Free energy of the spin-½ XY antiferromagnet in a field on the bilayer square lattice with two types of bond at T = 5

The infinite bilayer square lattice has sites A and B in each cell (x,y). With a bare letter meaning cell 0, the bonds of type 1 are the translates of A–A(1,0), A–A(0,1) and A–B; those of type 2 are the translates of B–B(1,0) and B–B(0,1). Each site has Pauli matrices X, Y, Z, and H is the sum of XᵢXⱼ + YᵢYⱼ over bonds of type 1, (1/4) XᵢXⱼ + (1/4) YᵢYⱼ over bonds of type 2 and −2 Zᵢ over sites. Bound f = −T ln tr e^(−H/T) per site.

Bounds are rounded outwards (lower ones down, upper ones up). Gaps and their scale Δ come from the printed numbers, and Δ is rounded up.

Cover the lattice with copies of a tile of N sites. The product of their Gibbs states gives Nf ≤ −T ln tr e^(−H_tile/T) + ⟨cut bonds⟩ (Gibbs–Bogoliubov). For a lower bound, put bonds related by H's symmetries in one class, and divide each coupling in the tile by the share of its class that the tiles keep. H is then the mean of that tiling's symmetric images, and as f is concave in H, Nf is at least the scaled tile's free energy.

The tile 1 = A, 2 = B has these levels, with Sᶻ = ΣZᵢ/2.
Sᶻ = 0: on ↑↓, ↓↑, [0, 2; 2, 0] gives −2, 2
Sᶻ = ±1: 0
These are without the field, which adds −4 Sᶻ.
The trace is e^(4/5) + e^(2/5) + e^(−2/5) + e^(−4/5) ≈ 4.837, and the cut bonds average zero, so f ≤ −3.9407. It lacks a class of bond, and so gives no lower bound.

The tile 1 = A(0,−1), 2 = B(0,−1), 3 = A, 4 = B, repeated by (1,0) and (0,2), has these levels.
Sᶻ = 0: on ↑↑↓↓, ↑↓↑↓, ↑↓↓↑, ↓↑↑↓, ↓↑↓↑, ↓↓↑↑, [0, 0, 1/2, 2, 0, 0; 0, 0, 2, 2, 0, 0; 1/2, 2, 0, 0, 2, 2; 2, 2, 0, 0, 2, 1/2; 0, 0, 2, 2, 0, 0; 0, 0, 2, 1/2, 0, 0] gives −√89/2, −3/2, 0 (×2), 3/2, √89/2
Sᶻ = ±1: on ↑↑↑↓, ↑↑↓↑, ↑↓↑↑, ↓↑↑↑, [0, 2, 1/2, 0; 2, 0, 0, 2; 1/2, 0, 0, 2; 0, 2, 2, 0] gives (−5 − √73)/4, (5 − √73)/4, (−5 + √73)/4, (5 + √73)/4
Sᶻ = ±2: 0
These are without the field, which adds −4 Sᶻ.
The trace is e^(8/5) + e^(1.48) + e^(0.98) + e^(0.94) + e^(0.62) + … ≈ 24.262, so f ≤ −3.9861. Scaling 1–3, 2–4 by 4 makes the trace e^(2.52) + e^(2.15) + e^(8/5) + e^(6/5) + e^(1.08) + … ≈ 40.504, so f ≥ −4.6268.

These are the bounds from the tiles found to keep the most squared coupling, with times that leave out that search.
N | bonds kept | f ≥ | f ≤ | time
2 | 1 of 5 | – | −3.9407 | <0.01 s
4 | 4 of 10 | −4.6268 | −3.9861 | <0.01 s
6 | 7 of 15 | −4.4528 | −4.0010 | 0.01 s
8 | 12 of 20 | −4.3087 | −4.0323 | 0.03 s
12 | 20 of 30 | −4.2555 | −4.0475 | 2 s

Now order the sites by y, then x, then letter. Give each a shield, a few earlier sites, and let h be its bonds to earlier sites plus its field. By strong subadditivity, f is at least the mean over sites of ⟨h⟩ − T[S(site and shield) − S(shield)]. Each term alone is at least −T ln λmax(R), where R is e^(−h/T) traced over the site.
A has the earlier neighbours A(−1,0), A(0,−1), and R has eigenvalues 2.162, 2.309, 2.353, 2.500. Its shield then grows by A(1,−1), B(−1,0), B(0,−1).
B has the earlier neighbours A, B(−1,0), B(0,−1), and R has eigenvalues 2.201 (×2), 2.234, 2.244, 2.256, 2.268, 2.320, 2.323. Its shield then grows by B(1,−1), A(1,−1).
So −(5/2) ln(2.500 × 2.323) gives f ≥ −4.40. The Markov entropy decomposition instead minimizes that mean over density matrices that agree wherever their images under H's symmetries overlap, with shields grown to k sites. Its gap to the best tiling's f ≤ −4.0475 is given relative to Δ = 0.674, the most that the best lower bound lets f lie below −T ln 2.
k | unknown averages | f ≥ | gap/Δ | time
2 | 35 | −4.2353 | 28% | 0.1 s
3 | 50 | −4.1714 | 18% | 0.1 s
4 | 244 | −4.1433 | 14% | 0.5 s
5 | 882 | −4.1395 | 14% | 3 s

These are some uncertified averages in the density matrices that attain those bounds, with a dash where none of them holds the sites.
average | k = 2 | k = 3 | k = 5
⟨XX⟩ on A, A(1,0) | −0.248 | −0.197 | −0.196
⟨XX⟩ on A, B | −0.189 | −0.188 | −0.176
⟨XX⟩ on B, B(1,0) | −0.146 | −0.146 | −0.052
⟨Z⟩ on A | 0.303 | 0.316 | 0.319
⟨Z⟩ on B | 0.358 | 0.358 | 0.364
⟨XX⟩ on A, A(1,−1) | 0.521 | 0.137 | 0.136
⟨XX⟩ on A(−1,0), A(1,−1) | – | −0.370 | −0.367
⟨XX⟩ on A, B(−1,0) | 0.448 | 0.446 | 0.054
⟨XX⟩ on B(−1,0), B(0,−1) | 0.498 | 0.498 | 0.021

With translations as the only lattice symmetry, k = 4 gives −4.1530. For comparison, the high-temperature series −T ln 2 − (57/16)T⁻¹ + (12353/1536)T⁻³ is no bound. It is set beside the bounds on f here.
T | k = 4 ≥ | tiles ≤ | series
20 | −14.041 | −14.018 | −14.040
10 | −7.284 | −7.237 | −7.280
5 | −4.144 | −4.047 | −4.114
5/2 | −2.933 | −2.732 | −2.643
5/4 | −2.657 | −2.312 | 0.401